A contact force in a quartic potential

(a) A particle on the line has H = −d²/dx² − (1/2)δ(x) + V with V = 4x⁴ − 2x² − |x|/4 (ħ²/2m = 1). Enclose its lowest energy E₀.
(b) As in (a), with H = −d²/dx² − 2δ(x) + V.

Bounds are rounded outwards (lower ones down, upper ones up). Gaps and percentages come from the rounded numbers as printed.

(a) The ground state is even, so work on x > 0. The energy is ∫(ψ′² + Vψ²) − (1/4)ψ(0)². Completing the square with any W gives ∫((ψ′ + Wψ)² + Uψ²), with U = V + W′ − W², plus a boundary term. The boundary term is (W(0) − 1/4)ψ(0)², so W(0) = 1/4 gives E₀ ≥ inf U.

For W = 1/4, U = 4x⁴ − 2x² − x/4 − 1/16, and
  U + 1/2 = 4x⁴ − 2x² − x/4 + 7/16 = x(x − 1/2)²(4x + 4) + (x − 5/8)² + 3/64 ≥ 0
so E₀ ≥ −1/2 = −0.5.

With W = 1/4 + ax, inf U is largest near a = 0.842. For W = 1/4 + x, U = 4x⁴ − 2x² − x/4 + 1 − (x² + x/2 + 1/16), and
  U + 1/8 = 4x⁴ − 3x² − 3x/4 + 17/16 = 4(x² − 9/20)² + (3/5)(x − 5/8)² + 29/1600 ≥ 0
so E₀ ≥ −1/8 > −0.13.

With W = 1/4 + ax + bx², inf U is largest near a = 0.563 and b = 1.11. For W = 1/4 + 11x/20 + 6x²/5, U = 4x⁴ − 2x² − x/4 + 12x/5 + 11/20 − (36x⁴/25 + 33x³/25 + 361x²/400 + 11x/40 + 1/16), and
  U − 39/80 = 64x⁴/25 − 33x³/25 − 1161x²/400 + 15x/8 = (64/25)x²(x − 3/4)² + (63/25)x(x − 193/224)² + 759x/179200 ≥ 0
so E₀ ≥ 39/80 > 0.48.

Upper bound. In this form of the energy a trial state needs no condition at 0. Take ψ = (1 + 4x)φ with φ = e^(−3x), so that ψ′/φ = 1 − 12x. Averaging over the normalized φ², ⟨xⁿ⁺¹⟩/⟨xⁿ⟩ = (n + 1)/6, so ⟨x⟩ = 1/6, ⟨x²⟩ = 1/18, ⟨x³⟩ = 1/36, ⟨x⁴⟩ = 1/54, ⟨x⁵⟩ = 5/324 and ⟨x⁶⟩ = 5/324. Then
  norm = ⟨16x² + 8x + 1⟩ = 8/9 + 4/3 + 1 = 29/9
  kinetic = ⟨144x² − 24x + 1⟩ = 8 − 4 + 1 = 5
  potential = ⟨64x⁶ + 32x⁵ − 28x⁴ − 20x³ − 4x² − x/4⟩ = 80/81 + 40/81 − 14/27 − 5/9 − 2/9 − 1/24 = 31/216
Also ψ(0)²/∫φ² = 6, so E₀ ≤ (5 + 31/216 − 3/2)/(29/9) = 787/696 < 1.14.

Take ψ = (1 + 3x + 11x²)φ with φ = e^(−4x), so that ψ′/φ = −44x² + 10x − 1. Averaging over the normalized φ², ⟨xⁿ⁺¹⟩/⟨xⁿ⟩ = (n + 1)/8, so ⟨x⟩ = 1/8, ⟨x²⟩ = 1/32, ⟨x³⟩ = 3/256, ⟨x⁴⟩ = 3/512, ⟨x⁵⟩ = 15/4096, ⟨x⁶⟩ = 45/16384, ⟨x⁷⟩ = 315/131072 and ⟨x⁸⟩ = 315/131072. Then
  norm = ⟨121x⁴ + 66x³ + 31x² + 6x + 1⟩ = 363/512 + 99/128 + 31/32 + 3/4 + 1 = 2151/512
  kinetic = ⟨1936x⁴ − 880x³ + 188x² − 20x + 1⟩ = 363/32 − 165/16 + 47/8 − 5/2 + 1 = 173/32
  potential = ⟨484x⁸ + 264x⁷ − 118x⁶ − 553x⁵/4 − 149x⁴/2 − 79x³/4 − 7x²/2 − x/4⟩ = 38115/32768 + 10395/16384 − 2655/8192 − 8295/16384 − 447/1024 − 237/1024 − 7/64 − 1/32 = 5199/32768
Also ψ(0)²/∫φ² = 8, so E₀ ≤ (173/32 + 5199/32768 − 2)/(2151/512) < 0.85.

So 0.48 ≤ E₀ ≤ 0.85, a gap of 32% of the height above the sum of min V and the bare contact level (1.15). Numerically (uncertified) E₀ ≈ 0.706. On the same scale the lower bounds −0.50, −0.13 and 0.48 miss it by 105%, 73% and 20%, and the upper bounds 1.14 and 0.85 by 38% and 13%.

(b) The energy is ∫(ψ′² + Vψ²) − ψ(0)². The boundary term is (W(0) − 1)ψ(0)², so W(0) = 1 gives E₀ ≥ inf U.

For W = 1, U = 4x⁴ − 2x² − x/4 − 1, and
  U + 7/5 = 4x⁴ − 2x² − x/4 + 2/5 = x(x − 1/2)²(4x + 4) + (x − 5/8)² + 3/320 ≥ 0
so E₀ ≥ −7/5 = −1.4.

With W = 1 + ax + bx², inf U is largest near a = −0.00906 and b = 1.04. For W = 1 − x/50 + x², U = 4x⁴ − 2x² − x/4 + 2x − 1/50 − (x⁴ − x³/25 + 5001x²/2500 − x/25 + 1), and
  U + 51/50 = 3x⁴ + x³/25 − 10001x²/2500 + 179x/100 = x(x − 2/3)²(3x + 1611/400) + x³/80 + 68x²/1875 ≥ 0
so E₀ ≥ −51/50 = −1.02.

Upper bound. Take ψ = (1 + 5x/2)φ with φ = e^(−3x), so that ψ′/φ = −15x/2 − 1/2. Averaging over the normalized φ², ⟨xⁿ⁺¹⟩/⟨xⁿ⟩ = (n + 1)/6, so ⟨x⟩ = 1/6, ⟨x²⟩ = 1/18, ⟨x³⟩ = 1/36, ⟨x⁴⟩ = 1/54, ⟨x⁵⟩ = 5/324 and ⟨x⁶⟩ = 5/324. Then
  norm = ⟨25x²/4 + 5x + 1⟩ = 25/72 + 5/6 + 1 = 157/72
  kinetic = ⟨225x²/4 + 15x/2 + 1/4⟩ = 25/8 + 5/4 + 1/4 = 37/8
  potential = ⟨25x⁶ + 20x⁵ − 17x⁴/2 − 185x³/16 − 13x²/4 − x/4⟩ = 125/324 + 25/81 − 17/108 − 185/576 − 13/72 − 1/24 = −11/1728
Also ψ(0)²/∫φ² = 6, so E₀ ≤ (37/8 − 11/1728 − 6)/(157/72) = −2387/3768 < −0.633.

Take ψ = (1 + 8x/3 + 20x²/3)φ with φ = e^(−4x), so that ψ′/φ = −80x²/3 + 8x/3 − 4/3. Averaging over the normalized φ², ⟨xⁿ⁺¹⟩/⟨xⁿ⟩ = (n + 1)/8, so ⟨x⟩ = 1/8, ⟨x²⟩ = 1/32, ⟨x³⟩ = 3/256, ⟨x⁴⟩ = 3/512, ⟨x⁵⟩ = 15/4096, ⟨x⁶⟩ = 45/16384, ⟨x⁷⟩ = 315/131072 and ⟨x⁸⟩ = 315/131072. Then
  norm = ⟨400x⁴/9 + 320x³/9 + 184x²/9 + 16x/3 + 1⟩ = 25/96 + 5/12 + 23/36 + 2/3 + 1 = 859/288
  kinetic = ⟨6400x⁴/9 − 1280x³/9 + 704x²/9 − 64x/9 + 16/9⟩ = 25/6 − 5/3 + 22/9 − 8/9 + 16/9 = 35/6
  potential = ⟨1600x⁸/9 + 1280x⁷/9 − 64x⁶/9 − 548x⁵/9 − 412x⁴/9 − 142x³/9 − 10x²/3 − x/4⟩ = 875/2048 + 175/512 − 5/256 − 685/3072 − 103/384 − 71/384 − 5/48 − 1/32 = −127/2048
Also ψ(0)²/∫φ² = 8, so E₀ ≤ (35/6 − 127/2048 − 8)/(859/288) < −0.747.

So −1.020 ≤ E₀ ≤ −0.747, a gap of 48% of the height above the sum of min V and the bare contact level (0.570). Numerically (uncertified) E₀ ≈ −0.8087. On the same scale the lower bounds −1.400 and −1.020 miss it by 104% and 37%, and the upper bounds −0.633 and −0.747 by 31% and 11%.